Enclosing the natural occupation numbers of quartet KSi

KSi has a bond of 3.08 Å, with z pointing from K to Si. Ĥ is the Coulomb Hamiltonian of 5 electrons (28 more are frozen) in 8 orbitals: 9σ² 10σ¹ 4π² of Hartree–Fock (ROHF) in def2-TZVP, and the 4 virtual combinations closest to the ANO-RCC-MB space. Its rounded integrals define a finite-basis problem, not the continuum one. Energies are in mEh, with totals counted from E(ROHF) = −888.044 Eh. The spin-averaged Fock levels are 9σ −456 (87% on Si), 10σ −50 (92% on Si), 4π −38 (94% on Si), 11σ 9 (95% on K), 5π 87 (93% on K) and 12σ 142 (83% on K). Percentages are uncertified weights of orbitals on atoms and, below, of vectors in excitations i → a of the ROHF determinant (only the largest are listed).

ψ is the lowest of 144 ⁴A₂ states (in C₂v), and n₁ ≥ … ≥ n₈ are the eigenvalues of its spin-summed one-electron density matrix. Given sharp floors L under its energy and β under the next level, bound them from the energies E and occupations of trial states φ: configuration interaction truncated by excitation rank. Bounds are rounded outwards. Widths are taken from the printed bounds; other table entries, intermediate steps and diagnostics use unrounded values.

As an exception, sums of occupations come from their rounded bounds. The margin (±) from Weyl's inequality is rounded up.

The second ⁴A₂ level (85% 10σ → 11σ), rounded down, is β = 84. A verified Cholesky factorization of Ĥ − β plus a rank-one term proves that only ψ lies below it (this step needs the whole matrix, and is not timed below). A converged Temple bound gives L ≈ −4.882. By Eckart, the angle between φ and ψ has sin²θ ≤ (E − L)/(β − L). Half of any orbital's occupation is a probability, sin²α, and no measurement separates two states by more than their angle, so α moves by at most θ. By min–max this holds for each n_k.

CISD lies 0.15001 above L, so θ ≤ arcsin √(0.15001/88.882) ≈ 0.04110. Its n₅ = 0.00629 has α = 0.0561, so ψ's lies between 2 sin²(0.0561 − θ) and 2 sin²(0.0561 + θ), in [0.0004, 0.0189]. Its n₁ = 1.99006 has α = 1.5002, so ψ's lies between 2 sin²(1.5002 − θ) and 2 sin²(1.5002 + θ), in [1.975, 1.999]. Weyl's inequality with the trace distance gives only n₅ = 0.0063 ± 0.0822, which does not even prove it positive. The last column divides by the uncertified true n₅ = 0.00700.
φ | dimension | ms to find φ | E − L | θ ≤ | true θ (uncertified) | n₁ of φ | of ψ | n₅ of φ | of ψ | width/n₅
ROHF | 1 | <0.1 | 4.88 | 0.237 | 0.12 | 2 | [1.890, 2] | 0 | [0, 0.110] | 16
CIS | 14 | 0.4 | 4.63 | 0.231 | 0.11 | 1.9993 | [1.878, 2] | 0.0007 | [0, 0.121] | 17
CISD | 59 | 0.6 | 0.150 | 0.0411 | 0.014 | 1.9901 | [1.975, 1.999] | 0.0063 | [0.0004, 0.0189] | 2.6
CISDT | 116 | 1 | 0.000367 | 0.00204 | 0.00049 | 1.9895 | [1.9889, 1.9901] | 0.0070 | [0.00652, 0.00749] | 0.14

With CISDT's θ ≤ 0.00204:
occupation | φ's natural orbital | in φ | α | in ψ
n₁ | 100% 9σ | 1.9895 | 1.4983 | [1.9889, 1.9901]
n₂ | 100% 10σ | 0.9983 | 0.7845 | [0.9942, 1.0024]
n₃, n₄ | 100% 4π | 0.9982 | 0.7845 | [0.9941, 1.0023]
n₅ | 55% 12σ | 0.0070 | 0.0592 | [0.00652, 0.00749]
n₆, n₇ | 100% 5π | 0.0039 | 0.0440 | [0.00351, 0.00423]
n₈ | 55% 11σ | 0.0011 | 0.0229 | [0.00087, 0.00125]

The weak occupations, from n₅ on, add up to [0.0144, 0.0172], while 5 less the others gives [0.002, 0.029]. Between 0.02 and 1.98, a common rule for choosing active orbitals, lie n₂ to n₄, and provably no others. Lowering L by 0.1 would widen n₅ to [0.001, 0.018], by 1 to [0, 0.054] and by 10 to [0, 0.280].

Varying K–Si, with new orbitals, CISDT gives:
K–Si | E − L | β − L | θ ≤ | n₁ of φ | of ψ | n₅ of φ | of ψ
2.70 Å | 0.000314 | 94 | 0.00184 | 1.9905 (9σ) | [1.9899, 1.9910] | 0.0054 (11σ) | [0.00503, 0.00580]
3.08 Å | 0.000367 | 89 | 0.00204 | 1.9895 (9σ) | [1.9889, 1.9901] | 0.0070 (12σ) | [0.00652, 0.00749]
3.60 Å | 0.000531 | 73 | 0.00271 | 1.9874 (9σ) | [1.9865, 1.9883] | 0.0107 (12σ) | [0.0099, 0.0116]
4.20 Å | 0.000623 | 53 | 0.00345 | 1.9842 (9σ) | [1.9829, 1.9854] | 0.0164 (12σ) | [0.0152, 0.0177]
4.90 Å | 0.00119 | 39 | 0.00551 | 1.9741 (9σ) | [1.9715, 1.9765] | 0.0295 (12σ) | [0.0269, 0.0323]

So n₅ rises at each step from 2.70 Å to 4.90 Å.